Ground state of 7 particles with the Yukawa repulsion exp(−r)/r in a 2D quartic trap

7 identical classical particles move in 2 dimensions, each with the energy U = ρ⁴/4 at distance ρ from the centre. Each of the 21 pairs adds v = exp(−r)/r, with r the straight-line distance. Enclose the lowest energy E₀ over all configurations.

Bounds, including the cost of any other n, are rounded outwards (lower ones down, upper ones up). Gaps come from the printed bounds.

The tangent in r² at r = 1.55 gives v ≥ 0.31152 − 0.072671r² (rounded outwards). As Σ_pairs r² ≤ 7 Σρ², each particle is left with U − 0.508697ρ² ≥ −0.25878, and E₀ ≥ 4.73. A regular 7-gon at ρ = 1.07 has the distances 0.929, 1.673, 2.086. Unrounded, they give v = 0.42556, 0.11216, 0.059501, with U = 0.327699, so E₀ ≤ 6.4745.

The best of 600 numerical descents (6 mirror lines), with its particles grouped by ρ, and with distances and energies from the unrounded positions:
particles | ρ | azimuths φ (°) | nearest r | ΣU | Σv within
1 | 0 | – | 1.115 | 0 | 0
6 | 1.115 | 0 60 120 180 240 300 | 1.115 | 2.31456 | 2.36191
Pairs between rows add 1.76612. The total, verified and rounded up, gives E₀ ≤ 6.44259.

Let K(x, x′) = Σ_m K_m(ρ, ρ′) cos m(φ − φ′). If each K_m is a positive semidefinite form in a few functions of ρ, then Σ_ij K, with i = j included, is a sum of squares. Subtracting it and sharing the one-body terms among the pairs gives E₀ ≥ 21 min [v − 2K(x, x′) + W(x) + W(x′)] with W = [U − K(x, x)]/6. With functions adapted to the trial configuration above, a semidefinite program picks K at sampled positions, and the minimum is then bounded rigorously on small cells, and far out by the growth of U. Its dual, the relaxed optimum, is a pair distribution that no configuration need have. The table gives its (uncertified) particle count and mean ρ in zones cut midway between the rows above, omitting zones with under 0.01 and merging neighbours whose means nearly coincide. Gaps are relative to 7a|v′(a)| = 4.39, with a = 1.11 the median nearest distance.
functions for m = 0, 1, … | relaxed optimum | lower bound | gap | seconds
2 1 1 | 7 at 1.02 | 5.559 | 20% | 7.9
3 2 1 1 | 0.06 at 0.5, 6.94 at 1.06 | 6.187 | 5.8% | 5.9
4 3 2 2 1 1 | 0.6 at ≈0, 6.4 at 1.09 | 6.4210 | 0.49% | 7.5
5 4 3 3 2 2 2 1 1 | 0.95 at 0.01, 6.05 at 1.11 | 6.44212 | 0.011% | 11

A harmonic costs nothing on a thin ring where its own sum vanishes. On the trial's largest row, the unrounded angles give Σ_ij cos m(φ − φ′) = 0, 0, 0, 0, 0, 36, 0, 0 for m = 1 to 8. Most of the best kernel's gap of 0.00047 is lost in passing from sampled positions to whole cells.

The number n of particles with ρ < 0.5625 is 1 in the trial and 0.95 in the best kernel's relaxed optimum. Once n is fixed, pairs with two, one or no particles there can have separate minima. For n = 1 a new kernel gives 6 × 0.33049909 + 15 × 0.2972696 ≥ 6.44203. One more kernel is made for n = 0 and one for n = 2 to 7 together (34 s in all), and each n takes the best bound from any kernel, the earlier ones included:
n | E, at least
0 | 6.47366
1 | 6.44212
2 | 6.72372
3 | 7.01532
4 to 7 | 7.30412
Every ground state thus has n = 1, and any other n costs at least 0.031 more. In all, 6.44212 ≤ E₀ ≤ 6.44259, a gap of 0.011% against the tangent's 39%.